The low levels of an electron and 6 charges in a centred trigonal bipyramid

Centre 1 (charge 10) is at (0,0,0); centres 2–4 (charge −1) are at height z = 0, 2 from the z axis, at azimuths 0°, 120° and 240°; centre 5 (charge −1) is at (0,0,2); centre 6 (charge −1) is at (0,0,−2). They are held fixed. An electron in ℝ³, at distances r₁, …, r₆ from them, has H = −½Δ − 10/r₁ + 1/r₂ + … + 1/r₆ in atomic units. Which levels lie below −2, and in what order?

Bounds are rounded outwards (lower ones down, upper ones up). Gaps come from the printed bounds.

The point group D₃h makes the sites within {2–4} and {5,6} equivalent. Its 6 symmetry sectors are named here by a function that belongs to each, about the centroid, (s) being the invariant one and φ the azimuth; (x,y) and (xz) are 2-fold. The second level of (s) is called 2(s). One s orbital on each of the 6 sites spans 3×(s), (x,y) and (z), and the 18 p orbitals span 2×(s), 4×(x,y), 3×(z), 2×(xz) and (sin 3φ).

Charge 10 alone has shells at −50, −25/2 and −50/9, and the others add 2.50 at its site. First-order perturbation theory within each shell is uncertified, and its states, described in brackets, needn't resemble the true ones. Matched to each sector's levels by rank, it puts 1(s) (1s) near −47.50, 1(x,y) (2p) near −10.00, 2(s) (2s) near −10.00, 1(z) (2p) near −9.993, 2(x,y) (mostly 3p) near −3.167, 1(xz) (3d) near −3.091, 3(s) (mostly 3s) near −3.090, 2(z) (3p) near −3.028, 3(x,y) (mostly 3d) near −2.996 and 4(s) (mostly 3d) near −2.965.

By Birman–Schwinger, the levels below −(2)²/2 are as many as the eigenvalues above 2 of Σ ZᵢPᵢₙ/n, where Zᵢ is site i's charge and Pᵢₙ projects on its shell n of Sturmians (hydrogen orbitals with exponent 2) in the inner product of −½Δ + 2. Past shell N, 0 ≤ 1/n ≤ 1/(N+1). The count is largest with 1/(N+1) for the charge 10 and 0 for the negative ones, and smallest the other way round. The larger count is finite once 10/(N+1) < 2, from N = 5 on. Interval arithmetic gives these numbers of levels in each sector, and of states in all:
N | (s) | (x,y) | (z) | (xz) | others | states | time
2 | ≥2 | ≥1 | ≥1 | ≥0 | ≥0 | ≥5 | 10 ms
3 | ≥2 | ≥1 | ≥1 | ≥0 | ≥0 | ≥5 | 20 ms
4 | ≥3 | ≥2 | ≥1 | ≥1 | ≥0 | ≥10 | 30 ms
6 | 4 | 3 | 2 | 1 | 0 | 14 | 80 ms
So exactly 14 states, not counting spin, lie below −2.

Moving the exponent from 2 until a count changes encloses each level E.
level | N=4 (0.2 s) | N=8 (0.7 s) | N=11 (4.1 s) | functions | last gap/(−E)
1(s) | [−50.1, −40.4] | [−50.0, −44.5] | [−49.7, −45.8] | 348 | 9%
2(s) | [−12.3, −7.7] | [−10.5, −8.9] | [−10.5, −9.3] | 348 | 13%
3(s) | [−5.02, −2.07] | [−3.78, −2.78] | [−3.35, −2.91] | 348 | 15%
4(s) | [−4.29, −1.89] | [−3.44, −2.51] | [−3.25, −2.68] | 348 | 21%
1(x,y) | [−12.5, −7.9] | [−11.4, −9.4] | [−10.70, −9.74] | 546 | 10%
2(x,y) | [−5.07, −2.28] | [−3.84, −2.92] | [−3.55, −3.04] | 546 | 17%
3(x,y) | [−4.46, −1.87] | [−3.59, −2.59] | [−3.38, −2.79] | 546 | 21%
1(z) | [−12.5, −7.9] | [−11.4, −9.4] | [−10.69, −9.72] | 298 | 10%
2(z) | [−4.40, −1.87] | [−3.54, −2.55] | [−3.47, −2.76] | 298 | 26%
1(xz) | [−4.99, −2.27] | [−3.84, −2.91] | [−3.41, −3.02] | 458 | 13%
Of 35 pairs of levels in different sectors, these columns order 19, 19 and 19. N = 11 proves 1(s) < (1(x,y), 1(z), 2(s), not fully ordered) < (2(x,y), 2(z), 1(xz), 3(x,y), 3(s), 4(s), not fully ordered).

The counts are also what Lehmann's method needs. If (H−λ)(H+2) is negative on the span of m independent trial functions of a sector, the top m of its counted levels lie above λ. With Ritz's upper bounds, even-tempered s, p, d and f Gaussians of that symmetry give
1(s) in [−47.5025, −47.4999], 2(s) in [−10.0026, −10.0000], 3(s) in [−3.1250, −3.1184] and 4(s) in [−2.991, −2.979] (188 functions, 14 s);
1(x,y) in [−10.0051, −10.0036], 2(x,y) in [−3.1854, −3.1767] and 3(x,y) in [−3.022, −3.010] (176 functions, 24 s);
1(z) in [−9.9939, −9.9923] and 2(z) in [−3.0582, −3.0501] (117 functions, 8.5 s);
1(xz) in [−3.108, −3.094] (99 functions, 14 s).
Taking the better of each pair of bounds, 1(s) < 1(x,y) < 2(s) < 1(z) < 2(x,y) < 3(s) < 1(xz) < 2(z) < 3(x,y) < 4(s).

The first excitation, to 1(x,y), costs between 37.4 and 37.5. The first-order estimate wrongly puts 1(xz) below 3(s).

With all lengths times 1.5, N = 11 gives 1(s) in [−50.0, −45.9], 1(x,y) in [−12.0, −10.3], 2(s) in [−11.2, −10.0], 1(z) in [−12.0, −10.3], 2(x,y) in [−4.45, −3.74], 3(s) in [−4.44, −3.72], 1(xz) in [−4.45, −3.74], 2(z) in [−4.22, −3.49], 3(x,y) in [−4.24, −3.51] and 4(s) in [−4.16, −3.44]. These enclosures don't show that any pair changes order.